Sums of squares for a spin-½ chain with XXZ, ZXX, ZXZ and Z terms

Each site n ∈ ℤ has a spin ½, with Pauli matrices Xₙ, Yₙ, Zₙ, and

H = Σₙ [XₙXₙ₊₁Zₙ₊₂ + ZₙXₙ₊₁Xₙ₊₂ + 0.5 ZₙXₙ₊₁Zₙ₊₂ − 0.75 Zₙ].

Bound the ground-state energy per site, e, by writing H as a constant plus squares.

Bounds are rounded outwards (lower ones down, upper ones up). Gaps come from the printed numbers.

Term by term, e ≥ −3.25. Anticommuting terms do better, with a term shared among its translates where that helps: (0.5X₁X₂Z₃ + 0.5Z₁X₂Z₃ + 0.5X₂X₃Z₄ − 0.75Z₂)² = 1.3125 and ((1/3)Z₁X₂X₃ + (1/3)Z₂X₃X₄ + (1/3)Z₃X₄X₅)² = 1/3, so e ≥ −√1.3125 − √(1/3) ≥ −1.723.

A square A†A has a nonnegative mean, and a Pauli string's lies in [−1, 1]. Write ≃ for equality once summed over translates.
A = 11 − 5Z₃ + X₂X₃ + 5Z₁X₂X₃ + 6Z₂X₃X₄ + 4Z₂X₃Z₄ has A†A = 224 + 10Z₁ − 110Z₃ + 22X₂X₃ + 110Z₁X₂X₃ + 132Z₂X₃X₄ + 88Z₂X₃Z₄ ≃ 224 − 100Z₁ + 22X₁X₂ + 242Z₁X₂X₃ + 88Z₁X₂Z₃.
B = 11 − 5Z₃ + 3X₁X₂Z₃ + 6X₂X₃Z₄ + 2Z₂X₃Z₄ + 6X₃X₄Z₅ has B†B = 231 − 110Z₃ − 30X₁X₂ + 66X₁X₂Z₃ + 132X₂X₃Z₄ + 44Z₂X₃Z₄ + 132X₃X₄Z₅ + 12X₁Y₂Y₃Z₄ ≃ 231 − 110Z₁ − 30X₁X₂ + 330X₁X₂Z₃ + 44Z₁X₂Z₃ + 12X₁Y₂Y₃Z₄.
The summand of H is then ≃ 0.00413 A†A + 0.00303 B†B − 1.62505 − 0.0037 Z₁ + 0.00004 X₁X₂ + 0.0001 X₁X₂Z₃ + 0.00054 Z₁X₂X₃ + 0.00324 Z₁X₂Z₃ − 0.03636 X₁Y₂Y₃Z₄, so e ≥ −1.66903, after subtracting the sizes of the leftover strings.

Matrix-product states of bond dimension χ give e ≤ −1.441 (χ = 2), −1.490 (χ = 4) and −1.492 (χ = 8 to 32). From its unrounded means, the best has ⟨A†A⟩ = 19.9 and ⟨B†B⟩ = 19. With their weights these contribute 0.082 + 0.058 = 0.140 to its excess of about 0.177 over −1.66903, and the leftover strings the rest. The best product state found has −1.275, which puts the correlation energy at about 0.217. Gaps to −1.492 below are fractions of that.

A semidefinite program finds the best squares built from all strings, of limited length, in a window of sites, with leftover terms of H bounded by their size:

most factors | most sites spanned | window | strings | e ≥ | gap | time
1 | 1 | 4 | 13 | −3.25 | 810% | 0.01 s
1 | 1 | 12 | 37 | −3.25 | 810% | 0.03 s
2 | 2 | 4 | 40 | −1.663 | 79% | 0.03 s
2 | 2 | 10 | 112 | −1.637 | 67% | 0.4 s
2 | 3 | 6 | 100 | −1.550 | 27% | 0.3 s
3 | 3 | 4 | 112 | −1.661 | 78% | 0.2 s
3 | 3 | 6 | 208 | −1.509 | 7.8% | 3 s
2 | 3 | 10 | 184 | −1.538 | 21% | 3 s

So −1.509 ≤ e ≤ −1.492. The lower bound comes from the row (3, 3, 6), by a separate certificate that is not printed. The row (2, 3, 6) falls from −1.550 to −1.595 when the squares may not use Xₙ anywhere, −1.567 without XₙZₙ₊₁, −1.567 without ZₙXₙ₊₁, −1.562 without ZₙYₙ₊₁, −1.562 without YₙZₙ₊₁, −1.555 without XₙXₙ₊₁, −1.554 without YₙXₙ₊₁ and −1.554 without XₙYₙ₊₁. Other strings, which it uses no more than these, were not tested.

uncertified mean | best row's optimum | trial state
XₙXₙ₊₁Zₙ₊₂ | −0.451 | −0.426
ZₙXₙ₊₁Xₙ₊₂ | −0.451 | −0.426
ZₙXₙ₊₁Zₙ₊₂ | −0.317 | −0.315
Zₙ | 0.597 | 0.644
XₙXₙ₊₁ | −0.376 | −0.400
XₙYₙ₊₁Yₙ₊₂Zₙ₊₃ | 0.119 | 0.118